Exactly solvable pieces for the SU(4) Heisenberg model on the J₁–J₂ Lieb lattice, J = (1, 3/4)

SU(4) spins, each with four colours, sit on the infinite J₁–J₂ Lieb lattice. Its 2D cell has three sites (A1, A2, B), and B(0,1) is B shifted by (0,1) cells. Each cell's eight bonds form two symmetry classes:
class 1, J₁ = 1: A1–B, A1–B(0,1), A2–B, A2–B(1,0) (first neighbours, making a connected net)
class 2, J₂ = 3/4: A1–A2, A1–A2(−1,0), A1–A2(0,1), A1–A2(−1,1) (second neighbours, making a connected net)
H = Σ J Pᵢⱼ counts each bond once, and Pᵢⱼ swaps two sites' colours. Bound the ground-state energy per site, e.

Decimal bounds are rounded outwards (lower ones down, upper ones up). Gaps and percentages come from the printed numbers.

Let pₖ be the mean of ⟨P⟩ over class k. The classes have 4/3 and 4/3 bonds per site, so e = (4/3)p₁ + p₂. An operator inequality on a small piece, averaged over its symmetry copies, constrains p₁ and p₂ in any state. Minimizing e under such constraints gives a lower bound. A piece's sites are numbered as listed. The sum C of all swaps within a set equals Σ (column − row) over the boxes of its Young diagram, which has at most four rows, and subsets' diagrams combine by the Littlewood–Richardson rule. Diagrams are given by row lengths, in the order of the C terms.

Single bonds allow −1 ≤ p₁, p₂ ≤ 1, so e ≥ −7/3, with the optimum p = (−1, −1).

Stars.
(a) On the four-arm star {B, A1, A2, A1(0,−1), A2(−1,0)}, P₁₂+P₁₃+P₁₄+P₁₅ = C(1…5) − C(2…5) has minimum −3, at [2,1³] [2,1,1] (C = −5, −2), and next −2, for example at [2,2,1] [2,2] (C = −2, 0). Its four bonds of class 1 give 4p₁ ≥ −3, which the last optimum's −4 violates.
(b) On the six-arm star {A1, A2, B, A2(−1,0), A2(0,1), B(0,1), A2(−1,1)}, P₁₂+P₁₃+P₁₄+P₁₅+P₁₆+P₁₇ = C(1…7) − C(2…7) has minimum −3, at [2³,1] [2³] (C = −6, −3), [3,2,1,1] [3,2,1] (C = −3, 0) and [4,1³] [4,1,1] (C = 0, 3), and next −2. Its bonds 1–3, 1–6 (class 1) and 1–2, 1–4, 1–5, 1–7 (class 2) give 2p₁ + 4p₂ ≥ −3, which the last optimum's −6 violates.
By (a) and (b), e = (5/24)(4p₁) + (1/4)(2p₁ + 4p₂) ≥ −5/8 − 3/4 = −11/8, now at p = (−3/4, −3/8).

Simplices gain nothing, as p = (−3/4, −3/8) still satisfies the one inequality kept for these pieces: 2p₁ + p₂ ≥ −3, from equal weights on the triangle {A1, A2, B}.

Complete multipartite pieces.
(c) On the square pyramid {B(0,1), A1, A1(0,1), A2(0,1), A2(−1,1)}, P₁₂+P₁₃+P₁₄+P₁₅+P₂₄+P₂₅+P₃₄+P₃₅ = C(1…5) − C(4,5) − C(2,3) has minimum −5, at [2,1³] [2] [1,1] (C = −5, 1, −1), up to swapping like groups of sites, and next −4, at [2,2,1] [2] [2] (C = −2, 1, 1). Its bonds 1–2, 1–3, 1–4, 1–5 (class 1) and 2–4, 2–5, 3–4, 3–5 (class 2) give 4p₁ + 4p₂ ≥ −5, which the last optimum's −9/2 satisfies.
They gain nothing, as p = (−3/4, −3/8) still satisfies all 3 inequalities kept for these pieces. The others are 4p₂ ≥ −4, from equal weights on the square {A1, A1(1,0), A2, A2(0,1)} (opposite corners first); and 2p₁ + 4p₂ ≥ −4, from equal weights on the complete bipartite graph of 2 + 3 sites {A1, A1(0,1), A2(0,1), B(0,1), A2(−1,1)}.

Pieces with weighted inner bonds gain nothing, as p = (−3/4, −3/8) still satisfies all 27 inequalities kept for these pieces, which aren't listed here.

Trial states give upper bounds.
A group of n sites, antisymmetrized in n colours, has P = −1 inside. Between groups of n and m sites with s colours in common, ⟨P⟩ = s/(nm).
Colour {A1, B(0,1), A2(−1,1)} with 1,2,3, {A2, B(1,0), A1(1,−1)} with 2,3,4 and {B, A1(0,−1), A2(−1,0)} with 1,2,4, and repeat by (1,1) and (1,−2). Then p₁ = (6 × (−1) + 6 × 2/9)/12 = −7/18 and p₂ = (3 × (−1) + 9 × 2/9)/12 = −1/12, so e ≤ −65/108 < −0.6018.
Colour {A1, B, A1(0,−1), A2(−1,0)} with 1,2,3,4, {A2, A1(1,0), B(1,0), B(1,1)} with 1,2,3,4 and {A1(0,1), A2(0,1), B(0,1), A2(−1,1)} with 1,2,3,4, and repeat by (2,0) and (1,−2). Then p₁ = (9 × (−1) + 7 × 1/4)/16 = −29/64 and p₂ = (5 × (−1) + 11 × 1/4)/16 = −9/64, so e ≤ −143/192 < −0.7447.
Random colours have e = 7/12, and the second state gains 85/64 on that.

Each row keeps the pieces above it, except in the last column. Gaps run from the exact fractions above to the −143/192 of the second state, relative to that gain.
pieces added | inequalities kept for these pieces (the strongest for each left side) | e ≥ | gap | e ≥ from these and single bonds
single bonds | 4 | −2.3334 | 120% | −2.3334
stars | 6 | −1.3750 | 47% | −1.3750
simplices | 1 | −1.3750 | 47% | −2.3334
complete multipartite pieces | 3 | −1.3750 | 47% | −1.5834
pieces with weighted inner bonds | 27 | −1.3750 | 47% | −1.5926
The last column also rests on:
  4p₁ − p₂ ≥ −3, from weights 2 (1–2, 1–3) and −1 (2–3) on the triangle {B, A1, A2}
  4p₁ + 8p₂ ≥ −7, from weights 2 (2–4, 2–5, 3–4, 3–5) and 1 (1–2, 1–3, 1–4, 1–5) on the square pyramid {B, A1, A1(0,−1), A2, A2(−1,0)}
  for complete multipartite pieces, e = (1/3)p₁ + (1/4)(4p₁ + 4p₂) ≥ −1/3 − 5/4 = −19/12
  for pieces with weighted inner bonds, e = (5/27)(4p₁ − p₂) + (4/27)(4p₁ + 8p₂) ≥ −5/9 − 28/27 = −43/27
Of the inequalities kept in all rows together, 29 aren't printed above, as no bound in the table needs them.

So −1.3750 ≤ e ≤ −0.7447. The second state leaves slack 19/16 in (a) and 49/32 in (b). Multiplied by 5/24 and 1/4, that is 39% and 61% of the gap of 121/192. With e ≤ −143/192, single bonds and the lettered inequalities force −0.750 ≤ p₁ ≤ 0.007; −0.754 ≤ p₂ ≤ 0.256.

With unweighted pieces alone, the bound depends on the number of colours as follows:
colours | inequalities that decide | e ≥
2 | 2p₁ + p₂ ≥ 0 (triangle); 4p₁ + 4p₂ ≥ 0 (square pyramid) | 0
3 | 4p₁ ≥ −2 (four-arm star); 2p₁ + 4p₂ ≥ −2 (six-arm star) | −11/12
4 | 4p₁ ≥ −3 (four-arm star); 2p₁ + 4p₂ ≥ −3 (six-arm star) | −11/8
5 | p₁ ≥ −1 (bond); 2p₁ + 4p₂ ≥ −4 (six-arm star) | −11/6
6 | p₁ ≥ −1 (bond); 2p₁ + 4p₂ ≥ −5 (six-arm star) | −25/12
8 | p₁ ≥ −1 (bond); p₂ ≥ −1 (bond) | −7/3